Spin-polarized electrons in a Landau level at ν = 2/7 with V₁, V₃, V₅ and V₇ repulsion: bounds in the thermodynamic limit

Spin-polarized electrons are restricted to a Landau level of the infinite plane, at filling ν = 2/7. Pairs of relative angular momentum m have the energies V₁ = 1, V₃ = 0.6, V₅ = 0.4 and V₇ = 0.2, and the others none. The magnetic length is 1. Bound e, the least energy per particle of a translation-invariant state.

Bounds are rounded outwards (lower ones down, upper ones up). Gaps come from the printed numbers.

Uniform Hartree–Fock has e₀ = 2ν Σ V_m = 44/35. Fourier components b_G of the local filling add Σ b_G² U(G)/(2ν), where U = 4 Σ V_m L_m(G²) exp(−G²/2) = (44/5 − (124/5) G² + 20 G⁴ − (116/15) G⁶ + (3/2) G⁸ − (23/150) G¹⁰ + (7/900) G¹² − (1/6300) G¹⁴) exp(−G²/2). These periodic states (the crystals are triangular), averaged over translations, bound e from above. Each shows its first shells with |b_G| > 0.002, with U at the unrounded G, and r collects the other shells and the rounding.
Stripes of wave number 1.05, G ≈ 1.05, 2.10, 3.15: e₀ + (7/4)·[2·0.249²·(−1.507) + 2·0.155²·(−1.237) + 2·0.046²·(−0.778) + r] ≤ 0.816, with r ≈ −0.003.
Electron crystal, G ≈ 1.44, 2.49, 2.88: e₀ + (7/4)·[6·0.170²·(−1.111) + 6·0.060²·(−0.972) + 6·0.036²·(−0.789) + r] ≤ 0.871, with r ≈ −0.001.
Two-electron bubbles, G ≈ 1.02, 1.76, 2.04: e₀ + (7/4)·[6·0.163²·(−1.473) + 6·0.029²·(−1.098) + 6·0.004²·(−1.237) + r] ≤ 0.784, with r ≈ −0.03.
Three-electron bubbles, G ≈ 0.83, 1.44, 1.66: e₀ + (7/4)·[6·0.162²·(−0.722) + 6·0.024²·(−1.111) + 6·0.009²·(−1.046) + r] ≤ 0.987, with r ≈ −0.0367.

The pair projector on m has the Fourier transform 4π L_m(q²) exp(−q²/2), with Laguerre's L_m. A positive-definite interaction costs at least its Hartree energy less its self-energy, which for that projector is ν − (−1)^m per particle. Pairs with even m don't occur, so their energies can be changed freely, and the others can be lowered. So use any pair energies w_m with w_m ≤ V_m for odd m and P(x) = Σ w_m L_m(x) ≥ 0 for x = q² ≥ 0. Then e ≥ −(5/7) Σ_even w_m + (9/7) Σ_odd w_m.
With w₀, …, w₆ = 1.627, 1, 0.769, 0.516, 0.36, 0.191, 0.096, Σ w_m L_m(x) = 4.559 − 7.057 x + 7.827 x²/2! − 5.786 x³/3! + 2.755 x⁴/4! − 0.767 x⁵/5! + 0.096 x⁶/6!. An exact root count shows P ≥ 0, with local minima of 0.00084 at q ≈ 1.34, 0.0017 at q ≈ 2.58 and 0.71 at q ≈ 3.93. So e ≥ (−5/7)·2.852 + (9/7)·1.707 ≥ 0.157.
With w₀, …, w₈ = 1.515, 1, 0.819, 0.6, 0.473, 0.333, 0.24, 0.133, 0.066, Σ w_m L_m(x) = 5.179 − 10.894 x + 17.028 x²/2! − 18.973 x³/3! + 15.013 x⁴/4! − 8.262 x⁵/5! + 3.019 x⁶/6! − 0.661 x⁷/7! + 0.066 x⁸/8!. An exact root count shows P ≥ 0, with local minima of 0.00071 at q ≈ 1.18, 0.0052 at q ≈ 2.24, 0.069 at q ≈ 3.40 and 22 at q ≈ 4.68. So e ≥ (−5/7)·3.113 + (9/7)·2.066 ≥ 0.432.

The table gives the best such bound, with w_m to six places, as more m are used, so its rows are separate certificates that can beat the more coarsely rounded working above. It also describes the dual optimum (uncertified): the rings where P = 0, which carry all its structure factor, and its pairs per particle in each channel, which would be 4/7 without correlations.
m ≤ | e ≥ | gap | first rings, q | pairs, m = 1, 3, … | time
0 | 0.000 | 166% | – | – | 8 ms
2 | 0.000 | 166% | – | – | 70 ms
4 | 0.000 | 166% | – | – | 60 ms
6 | 0.160 | 132% | 1.33, 2.58, 3.94 | 0.16, 0, 0 | 0.4 s
8 | 0.437 | 73% | 1.18, 2.24, 3.40 | 0.23, 0.34, 0, 0 | 0.4 s
12 | 0.438 | 73% | 1.18, 2.23, 3.40 | 0.22, 0.36, 0, 0 | 0.7 s
20 | 0.467 | 67% | 1.14, 2.19, 2.65 | 0.29, 0.29, 0, 0 | 0.5 s
32 | 0.476 | 65% | 1.13, 2.18, 2.51 | 0.32, 0.26, 0, 0 | 2 s
So 0.476 ≤ e ≤ 0.784, with the lower bound from the row m ≤ 32, whose own certificate isn't printed. Gaps are shares of e₀ − 0.784 ≈ 0.473, and include the trial state's error.

Other fillings, with m ≤ 20:
ν | e ≥ | e ≤ | best state tried
1/6 | 0.000 | 0.154 | electron crystal
1/4 | 0.285 | 0.647 | two-electron bubbles
1/3 | 0.710 | 1.011 | two-electron bubbles
2/5 | 1.053 | 1.370 | two-electron bubbles
1/2 | 1.596 | 1.870 | three-electron bubbles